Lehmann's bounds on four ¹Σ⁺ levels of LiH₄⁵⁺ (line, R = 1.5 bohr)

Two electrons move in the continuum around fixed nuclei: H(1), Li, H(2), H(3) and H(4) lie on a line in that order, with spacing R, where R = 1.5. In atomic units Ĥ = h₁ + h₂ + 1/r₁₂, with h = −∇²/2 − 1/r_H(1) − 3/r_Li − 1/r_H(2) − 1/r_H(3) − 1/r_H(4). Energies omit the nuclear repulsion, 2·1/1.5 + 2·3/1.5 + 2·1/3 + 3/3 + 1/4.5 + 3/4.5 + 1/6 ≈ 8.056. The point group is C∞v, of whose rotations about the z axis only multiples of 45° are used to sort the states. In the sector ¹Σ⁺ (totally symmetric), the levels are E₀ ≤ E₁ ≤ …, with each multiplet counted once. Enclose the lowest few together.

Energy bounds are rounded outwards (lower ones and ρ down, upper ones up), and certified gaps are rounded up. Heights above E₀ and their percentages come from the printed bounds.

The states of h below −1.41 are counted by the eigenvalues above 1 of its Birman–Schwinger kernel. Expanding that in 1425 Sturmians, with a bound on the rest, shows that eigenvalue number 19 is at most 0.976, so there are only 18: 8×σ + 4×π + δ. Gaussian orbitals |i⟩ approximate those, and 7×σ + 3×π + δ more allow for correlation. Bounds on their residuals prove h ≥ Σ eᵢ|i⟩⟨i| − 1.41(1 − P), where P projects on all 33. These are the main ones used below, with their radius about the centre of charge, their mean inverse distance from each kind of centre (which shows where they sit) and their e:

orbital | √⟨r²⟩ | ⟨1/r_H(1)⟩ | ⟨1/r_Li⟩ | ⟨1/r_H(2)⟩ | ⟨1/r_H(3)⟩ | ⟨1/r_H(4)⟩ | e
1σ | 1.21 | 0.67 | 2.99 | 0.68 | 0.34 | 0.22 | −6.396
2σ | 1.32 | 0.42 | 0.74 | 1.31 | 0.66 | 0.33 | −3.506
3σ | 2.40 | 1.13 | 0.80 | 0.46 | 0.42 | 0.25 | −2.971
4σ | 2.4 | 0.34 | 0.55 | 0.61 | 0.98 | 0.66 | −2.673
5σ | 2.5 | 0.45 | 0.54 | 0.61 | 0.45 | 0.46 | −2.108
6σ | 3.0 | 0.37 | 0.44 | 0.53 | 0.53 | 0.72 | −1.880
7σ | 3.1 | 0.35 | 0.38 | 0.41 | 0.52 | 0.33 | −1.587

Without repulsion a configuration has its bare energy, the sum of its e. A state with an electron outside P is only known to lie above −6.396 − 1.41 = −7.806, a ceiling on every bound from these orbitals. Bazley's projection restores part of the repulsion: by Cauchy–Schwarz, 1/r₁₂ is at least the operator that is (Q r₁₂ Q)⁻¹ on a set Q of configurations and 0 elsewhere, so that replacement lowers every level.

Alone in Q, a configuration is lifted by 1/⟨r₁₂⟩, which is less than its true ⟨1/r₁₂⟩, while the others stay at their bare energies. The lowest few are:

sector | configuration | bare | ⟨r₁₂⟩ | bare + 1/⟨r₁₂⟩ | ⟨1/r₁₂⟩
¹Σ⁺ | (1σ)² | −6.396 − 6.396 = −12.792 | 0.7317 | −11.43 | 1.87
¹Σ⁺ | 1σ 2σ | −6.396 − 3.506 = −9.902 | 1.738 | −9.33 | 0.756
¹Σ⁺ | 1σ 3σ | −6.396 − 2.971 = −9.367 | 1.790 | −8.81 | 0.790
¹Σ⁺ | 1σ 4σ | −6.396 − 2.673 = −9.069 | 2.897 | −8.72 | 0.520
¹Σ⁺ | 1σ 5σ | −6.396 − 2.108 = −8.504 | 2.560 | −8.11 | 0.531
¹Σ⁺ | 1σ 6σ | −6.396 − 1.880 = −8.276 | 3.314 | −7.97 | 0.444
¹Σ⁺ | 1σ 7σ | −6.396 − 1.587 = −7.983 | 3.324 | −7.68 | 0.375

That projection supplies a ρ ≤ Eₙ. Take the lowest n Ritz functions ψ of K correlated Gaussians, with upper bounds λ and residuals r = (Ĥ − λ)ψ. If their matrix of (Ĥ − x)(Ĥ − ρ) has k negative eigenvalues, then at least k levels lie between x and ρ, so Eₙ₋ₖ > x. That is Lehmann's bound. Even with half its kinetic energy, h is certified to stay above −12.9. So with T the electrons' kinetic energy and any s > 0, Ĥ + c ≥ (T + s)/2 for c = 25.8 + s/2. Dividing the product by Ĥ + c gives a weighted bound, in which (ρ + c)μ takes the place of ‖r‖² when x is near λ, for a certified μ ≥ 2⟨r|(T + s)⁻¹|r⟩. For comparison, "one by one" estimates the gap from applying that to single functions from the top down, each taking as its ρ the better of the result for the level above and Bazley's bound on it.

¹Σ⁺ has 15·16/2 (σ⊗σ) + 7·8/2 (π⊗π) + 2·3/2 (δ⊗δ) = 151 configurations. With Q made from the lowest orbitals:

orbitals | size of Q | E₀ ≥ | E₁ ≥ | E₂ ≥ | E₃ ≥ | E₄ ≥
1 | 1 | −11.426 | −9.902 | −9.367 | −9.069 | −8.504
2 | 3 | −11.416 | −9.367 | −9.315 | −9.069 | −8.504
3 | 6 | −11.396 | −9.316 | −9.069 | −8.754 | −8.504
5 | 7 | −11.392 | −9.315 | −9.069 | −8.753 | −8.504
7 | 16 | −11.364 | −9.300 | −8.781 | −8.605 | −8.276
12 | 25 | −11.361 | −9.291 | −8.770 | −8.597 | −8.078
18 | 47 | −11.348 | −9.289 | −8.758 | −8.582 | −8.074
25 | 84 | −11.318 | −9.271 | −8.739 | −8.575 | −8.044
33 | 151 | −11.218 | −9.264 | −8.723 | −8.526 | −8.034

Take n = 4, ρ = −8.034, s = 10 and c = 30.8. In brackets is each Ritz value's gap to its weighted lower bound, with both rounded outwards:

K | λ₀ | λ₁ | λ₂ | λ₃ | seconds
8 | −10.897 (12.687) | −9.024 (9.013) | −8.458 (6.035) | −8.202 (5.042) | 0.3
16 | −11.022 (2.884) | −9.178 (3.124) | −8.600 (3.214) | −8.384 (2.623) | 0.6
32 | −11.064 (0.152) | −9.223 (1.601) | −8.677 (1.565) | −8.457 (1.470) | 1.5
64 | −11.072 (0.033) | −9.242 (0.136) | −8.700 (0.419) | −8.482 (0.390) | 4.5
128 | −11.0739 (0.0058) | −9.246 (0.020) | −8.705 (0.042) | −8.487 (0.072) | 15
256 | −11.07420 (0.00059) | −9.2466 (0.0026) | −8.7061 (0.0055) | −8.4879 (0.0096) | 66

At K = 256, the certified gaps compare with the estimates from the matrix's diagonal alone:

level | ‖r‖²/(ρ − λ) | unweighted gap | μ(ρ + c)/(ρ − λ) | weighted gap | one by one
E₀ | 1.38/3.04020 ≈ 0.45 | 0.55 | 7.82×10⁻⁵·22.766/3.04020 ≈ 0.00059 | 0.00059 | 0.00092
E₁ | 0.917/1.2126 ≈ 0.76 | 1.6 | 0.000129·22.766/1.2126 ≈ 0.0024 | 0.0026 | 0.0054
E₂ | 0.941/0.6721 ≈ 1.4 | 1.5 | 0.000162·22.766/0.6721 ≈ 0.0055 | 0.0055 | 0.017
E₃ | 1.10/0.4539 ≈ 2.4 | 1.5 | 0.000190·22.766/0.4539 ≈ 0.0095 | 0.0096 | 0.0095

level | leading configurations (uncertified) | best enclosure | height above E₀
E₀ | (1σ)² 96% | [−11.07479, −11.07420] | —
E₁ | 1σ 2σ 87%, 1σ 4σ 8% | [−9.2492, −9.2466] | [1.82500, 1.82819] (±0.087%)
E₂ | 1σ 3σ 52%, 1σ 4σ 32% | [−8.7116, −8.7061] | [2.36260, 2.36869] (±0.13%)
E₃ | 1σ 4σ 49%, 1σ 3σ 38% | [−8.4975, −8.4879] | [2.57670, 2.58689] (±0.20%)